Seven spin-½ fermions on Haldane's sphere at 2l = 19 with Gaussian repulsion in the n = 1 level, total spin 3/2

N = 7 spin-½ fermions share the 20 orbitals of one Landau level on a sphere, a finite shell with l = 19/2. That is one flux quantum above the value 2l = 3 N − 3 of Laughlin's ν = 1/3 state. With n_m the number of pairs of angular momentum 2l − m (spin triplets for odd m, singlets otherwise), and Haldane's pseudopotentials V_m as coefficients,
H = 0.554 n₀ + 0.455 n₁ + 0.373 n₂ + 0.306 n₃ + 0.25 n₄ + 0.204 n₅ + 0.166 n₆ + 0.136 n₇ + 0.111 n₈ + 0.092 n₉ + 0.076 n₁₀ + 0.064 n₁₁ + 0.054 n₁₂ + 0.046 n₁₃ + 0.041 n₁₄ + 0.036 n₁₅ + 0.033 n₁₆ + 0.03 n₁₇ + 0.029 n₁₈ + 0.028 n₁₉.
These are the rounded values for exp(−r²/8) in the n = 1 Landau level, with r the chord in magnetic lengths ℓ and radius √(17/2). There is no neutralizing background. Bound the lowest energy E with total spin S = 3/2.

Bounds are rounded outwards (lower ones down, upper ones up), and the certificate's constant down. Gaps come from the printed numbers, and the shares of the excess are rounded to sum to 100%.

The 20 numbers n_m ≥ 0 sum to 21, of which S(S + 1)/2 + 3N(N − 2)/8 = 15 are triplets. Spread evenly over the pair states they give 4.686, the mean energy of all 2,170,560 states with S = S_z = 3/2. The best S = 3/2 vector in 82,308 occupation states (14 s) gives E ≤ 3.608. Gaps to the upper bound are given as shares of the 1.078 gained below that mean.

Minimizing ⟨H⟩ over mean n_m, under conditions that every state obeys, bounds E from below. The rank-k density multipole has the square G_k = 7 + 2 Σ R_k(m) n_m ≥ 0, where the 6j symbol in R_k(m) = 20(−1)^m{19/2 19/2 19−m; 19/2 19/2 k} makes it a polynomial in x = (19 − m)(20 − m)/199.5 − 1: R₁ = x, R₂ = (399 x² + 2 x − 133)/264. The spin density gives G′_k = 21 + 2 (Σ_triplet − 3 Σ_singlet) R_k n_m ≥ 0.
With G₁ alone, the minimum 3.110 has n₅ = 79/72, n₆ = 6 and n₇ ≈ 13.90, where R₁ ≈ 0.053, −0.088, −0.218 and G₁ = 0.
With G₁ and G₂ alone, the minimum 3.546 has n₄ ≈ 3.40, n₅ ≈ 10.49, n₆ ≈ 2.60 and n₁₉ ≈ 4.51, where R₂ ≈ −0.440, −0.499, −0.493, 1.000 and G₁ = G₂ = 0.
With G₁, …, G₃ alone, the minimum 3.562 has n₁ ≈ 1.20, n₅ ≈ 8.73, n₆ = 6, n₇ ≈ 0.843 and n₁₇ ≈ 4.23, where R₃ ≈ −0.144, −0.093, 0.120, 0.297, −0.824 and G₁ = G₂ = G₃ = 0.
Each row gives the bound, and the multipole that its minimum violates most (relative to its constant term), both from unrounded n_m.
conditions | E ≥ | gap | worst multipole | time
G_k, k ≤ 1 | 3.110 | 46% | G₂ = −12 | 1 ms
G_k, k ≤ 2 | 3.546 | 5.8% | G₇ = −8.2 | 2 ms
G_k, k ≤ 3 | 3.562 | 4.3% | all ≥ 0 | 2 ms
all G_k, G′_k | 3.562 | 4.3% | all ≥ 0 | 50 ms
Onsager's choice, subtracting the potential's own multipole expansion, gives 3.551 (gap 5.3%).

A rounded certificate for the full linear program subtracts
0.1408 G₁ + 0.0422 G₂ + 0.0034 G₃ + 0.0005 (triplets − 15)
from H, leaving the constant −1.29730 and pair energies ≥ 0.23131. So E ≥ 21·0.23131 − 1.29730 ≥ 3.560. The best trial state's excess of 0.048 over that sits, by unrounded values, in G₂ (46%), G₃ (24%) and G₁ (11%), with the other 19% in smaller terms. The unrounded certificate, which isn't printed, proves the stronger 3.562.

For cubic O, O†O + OO† has no three-body part, so it constrains the n_m too. Its positivity for O = a†a†a† (T1: 52 blocks up to 7×7, 0.1 s) leaves the bound as it is. Adding O = a†a†a (T2: 57 blocks up to 20×20, 0.5 s) gives 3.581 (gap 2.5%). In all, 3.581 ≤ E ≤ 3.608, with the lower bound from the run with T2, whose own certificate isn't printed.

The mean n_m for m ≤ 9 at each optimum, and the structure factor from all the unrounded n_m (uncertified):
m | x | spread evenly | linear program | + T1, T2 | best trial
0 | 0.90 | 1.11 | 0 | 0.00 | 0.0002
1 | 0.71 | 2.92 | 1.20 | 0.00 | 0.08
2 | 0.53 | 1.00 | 0 | 0.12 | 0.14
3 | 0.36 | 2.61 | 0 | 4.19 | 5.01
4 | 0.20 | 0.89 | 0 | 1.98 | 1.49
5 | 0.05 | 2.29 | 8.73 | 3.88 | 3.31
6 | −0.09 | 0.77 | 6.00 | 1.52 | 1.07
7 | −0.22 | 1.97 | 0.84 | 2.06 | 1.88
8 | −0.34 | 0.66 | 0 | 0.90 | 0.75
9 | −0.45 | 1.66 | 0 | 1.08 | 1.39
G_k/7 for k = 1, …, 12, linear program: 0, 0, 0, 3.32, 0.22, 0.14, 0.26, 1.98, 1.66, 0.38, 0.66, 0.03.
+ T1, T2: 0.00, 0.02, 0.28, 1.75, 1.32, 1.05, 0.90, 0.83, 0.78, 0.81, 0.77, 0.69.
Best trial: 0.01, 0.07, 0.46, 1.29, 1.52, 1.18, 0.91, 0.77, 0.69, 0.68, 0.70, 0.74.

The same conditions, spin by spin:
S | E ≥ | E ≤
1/2 | 3.580 | 3.604
3/2 | 3.581 | 3.608
5/2 | 3.581 | 3.615
7/2 | 3.583 | 3.626
No spin is excluded for the ground state. A Zeeman term −B S_z forces S = 7/2 when B > 0.045.